LiBe⁶⁺ at a bond length of 1.5: from a local energy fitted at a few configurations to a proof

An electron moves around two fixed nuclei on the z axis: A, of charge 4, at z = −0.75, and B, of charge 3, at z = 0.75. Its distances are a from A and b from B. E is the ground-state energy. In atomic units, without the constant Coulomb energy between A and B,
  H = −∇²/2 + V, with V = −4/a − 3/b.
A large variational calculation gives E ≈ −10.02255 (computed), and the continuum starts at 0. The task is to prove a lower bound without a basis set.

The configurations are |a − b| ≤ 1.5 ≤ a + b. Let c = (a² + b² − 2.25)/(2ab), the cosine of the angle between the directions to A and B. The lowest state is unique and has no nodes, so it is a function of a and b. With Δ = ∇²,
  |∇a|² = 1, |∇b|² = 1, ∇a·∇b = c, Δa = 2/a, Δb = 2/b.

The local energy of φ = exp(−S) is
  W = Hφ/φ = V + ΔS/2 − |∇S|²/2.
For any state ψ of this form, integration by parts gives ⟨ψ|H − W|ψ⟩ = ∫|∇ψ − ψ∇φ/φ|²/2 ≥ 0, so E ≥ inf W (Barta's inequality). Here S must be finite inside the region. It may have cusps, but no kink across a surface, which would add a delta function to W. It is easy to choose the coefficients that maximize the lowest W on a sample of configurations, but that proves nothing, since the optimum tends to push W down wherever it is not sampled. So minimize W numerically to find a counterexample, a simple configuration where W is lower, add it to the sample, and optimize again. The coefficients are rounded one at a time, optimizing the rest again. Rounding can lower W a little. The final bound is a round number just below inf W, and its gap to E comes from the printed numbers. Where W can diverge, the constraint is that its leading coefficient is not negative. Limits are for ε → 0⁺.

Take S = αa + βb + γ ln(2.5 − a + b) + δ ln(0.5 + a + b), for which
  ∂S/∂a = α + δ/(0.5 + a + b) − γ/(2.5 − a + b),
  ∂S/∂b = β + δ/(0.5 + a + b) + γ/(2.5 − a + b),
  ΔS = 2α/a + 2β/b + 2δ/(a(0.5 + a + b)) + 2δ/(b(0.5 + a + b)) − 2δ/(0.5 + a + b)² − 2δc/(0.5 + a + b)² − 2γ/(a(2.5 − a + b)) + 2γ/(b(2.5 − a + b)) − 2γ/(2.5 − a + b)² + 2γc/(2.5 − a + b)².
The last two terms of S were picked by scanning about 30 simple ones, with constants sized from the variational wave function. That scan already optimized S over all configurations, and proved E ≥ −10.32 with
  S = 5.53a − 1.09b + 5.5 ln(2.5 − a + b) − 0.27 ln(0.5 + a + b).
Here the coefficients are found again from a sample, and the known optimum's gap to E sets how finely to round, and when to stop.

Begin with a sample of typical configurations, drawn at random from the variational wave function and moved to the nearest points of a coarse grid:
  a = 0.4, b = 1.5 (on the side of A): W ≈ −12 + 2.5α + 0.6667β − 0.5761γ + 1.123δ − (0.7071α + 0.09428β − 0.1702γ + 0.3339δ)² − (0.7008β + 0.1947γ + 0.292δ)²
  a = 0.24, b = 1.34 (on the side of A): W ≈ −18.91 + 4.167α + 0.7463β − 1.075γ + 2.273δ − (0.7071α − 0.4362β − 0.3176γ + 0.1302δ)² − (0.5565β + 0.1546γ + 0.2676δ)²
  a = 0.14, b = 1.44 (on the side of A): W ≈ −30.65 + 7.143α + 0.6944β − 1.793γ + 3.627δ − (0.7071α − 0.275β − 0.2584γ + 0.2078δ)² − (0.6514β + 0.1714γ + 0.3132δ)²
  a = 0.6, b = 1.7 (on the side of A): W ≈ −8.4314 + 1.6667α + 0.58824β − 0.3389γ + 0.61525δ − (0.70711α + 0.34662β − 0.10013γ + 0.37633δ)² − (0.61632β + 0.1712γ + 0.22012δ)²
  a = 0.3, b = 1.2 (between A and B, on the side of A): W ≈ −15.833 + 3.3333α + 0.83333β − 0.9083γ + 2.0833δ − (0.70711α − 0.70711β − 0.41595γ)²
  a = 0.25, b = 1.65 (on the side of A): W ≈ −17.8 + 4α + 0.606β − 0.893γ + 1.63δ − (0.707α + 0.459β − 0.0637γ + 0.486δ)² − (0.538β + 0.138γ + 0.224δ)²
The last was added because the fit to the others overshot the computed E by too much.

Round 1. The best coefficients for the sample are about δ = −11, γ = −54.3, β = 19.993 and α = −6.607, and the lowest W in it is then −9.06. That is above the computed E, so W must be lower somewhere else.
A counterexample is a = 1.5 + ε, b = ε (at B), where
  εW → β + γ + δ/2 − 3.
With these coefficients that is −43, so W → −∞. Add it to the sample.

Round 2. The best coefficients for the sample are about δ = −0.23, γ = 3.9, β = −0.77 and α = 5.13, and the lowest W in it is then −10.14.
A counterexample is a = 1.485, b = 0.015 (between A and B, on the side of B), where
  W ≈ −202.694 + 0.673401α + 66.6667β + 62.1859γ + 33.67δ − (0.707107α − 0.707107β − 1.37302γ)².
With these coefficients that is −17.19. Add it to the sample.

Round 3. The best coefficients for the sample are about δ = −0.23, γ = 4.1, β = −0.82 and α = 5.182, and the lowest W in it is then −10.15.
A counterexample is a = 1.45, b = 0.05 (between A and B, on the side of B), where
  W ≈ −62.759 + 0.68966α + 20β + 15.902γ + 10.345δ − (0.70711α − 0.70711β − 1.2856γ)².
With these coefficients that is −13.82. Add it to the sample.

Round 4. The best coefficients for the sample are about δ = −0.21, γ = 4.5, β = −0.92 and α = 5.274, and the lowest W in it is then −10.17.
A counterexample is a = 1.4, b = 0.1 (between A and B, on the side of B), where
  W ≈ −32.857 + 0.71429α + 10β + 6.3492γ + 5.3571δ − (0.70711α − 0.70711β − 1.1785γ)².
With these coefficients that is −11.70. Add it to the sample.

Round 5. The best coefficients for the sample are about δ = −0.19, γ = 5.2, β = −1.1 and α = 5.45, and the lowest W in it is then −10.21.
A counterexample is a = 1.37, b = 0.13 (between A and B, on the side of B), where
  W ≈ −26 + 0.7299α + 7.692β + 4.266γ + 4.211δ − (0.7071α − 0.7071β − 1.122γ)².
With these coefficients that is −10.55. Add it to the sample.

Round 6. The best coefficients for the sample are about δ = −0.13, γ = 5.7, β = −1.25 and α = 5.57, and the lowest W in it is then −10.26.
A counterexample is a = 1.5, b = 0.3 (on the side of B), where
  W ≈ −12.67 + 0.6667α + 3.333β + 1.519γ + 1.531δ − (0.7071α + 0.07071β − 0.4895γ + 0.3382δ)² − (0.7036β + 0.5412γ + 0.3059δ)².
With these coefficients that is −10.38. Add it to the sample.

Round 7. The best coefficients for the sample are about δ = −0.43, γ = 5.6, β = −1.04 and α = 5.63, and the lowest W in it is then −10.28.
A counterexample is a = 1/ε + 1.5, b = 1/ε (far away, on the axis, on the side of B), where
  W → −α²/2 − αβ − β²/2.
With these coefficients that is −10.53. Add it to the sample.

Round 8. The best coefficients for the sample are about δ = −0.37, γ = 5.5, β = −1.045 and α = 5.58, and the lowest W in it is then −10.28.
A counterexample is a = 2.5, b = 4 (on the axis, on the side of A), where
  W ≈ −2.35 + 0.4α + 0.25β − 0.0375γ + 0.052δ − (0.707α + 0.707β + 0.202δ)².
With these coefficients that is −10.41. Add it to the sample.

Round 9. The best coefficients for the sample are about δ = −0.34, γ = 5.6, β = −1.086 and α = 5.58, and the lowest W in it is then −10.29.
A counterexample is a = 0.05, b = 1.45 (between A and B, on the side of A), where
  W ≈ −82.07 + 20α + 0.6897β − 5.083γ + 10.34δ − (0.7071α − 0.7071β − 0.3626γ)².
With these coefficients that is −10.40. Add it to the sample.

Round 10. The best coefficients for the sample are about δ = −0.33, γ = 5.5, β = −1.065 and α = 5.555, and the lowest W in it is then −10.29.
A counterexample is a = 2.2, b = 1 (on the side of B), where
  W ≈ −4.818 + 0.4545α + β + 0.3107γ + 0.2605δ − (0.7071α + 0.5769β − 0.1001γ + 0.347δ)² − (0.4088β + 0.3145γ + 0.1105δ)².
With these coefficients that is −10.33. Add it to the sample.

Round 11. The best coefficients for the sample are about δ = −0.3, γ = 5.5, β = −1.08 and α = 5.54, and the lowest W in it is then −10.29.
A counterexample is a = 1.36, b = 0.14 (between A and B, on the side of B), where
  W ≈ −24.3697 + 0.735294α + 7.14286β + 3.78521γ + 3.93908δ − (0.707107α − 0.707107β − 1.10485γ)².
With these coefficients that is −10.321. Add it to the sample.

Round 12. The best coefficients for the sample are about δ = −0.29, γ = 5.5, β = −1.08 and α = 5.533, and the lowest W in it is then −10.30.
No configuration is much lower now. With S = 5.533a − 1.08b + 5.5 ln(2.5 − a + b) − 0.29 ln(0.5 + a + b), the inequality W ≥ −10.32, with its denominators cleared, was verified rigorously for all configurations by Bernstein subdivision. That proves E ≥ −10.32, which leaves a gap of 0.30 to the computed E. This bound is the same as the one that the scan had already proved. Without rounding, the lowest W in the sample could reach −10.30 (computed). So no coefficients can give more than about that, and the rest of the gap needs more terms.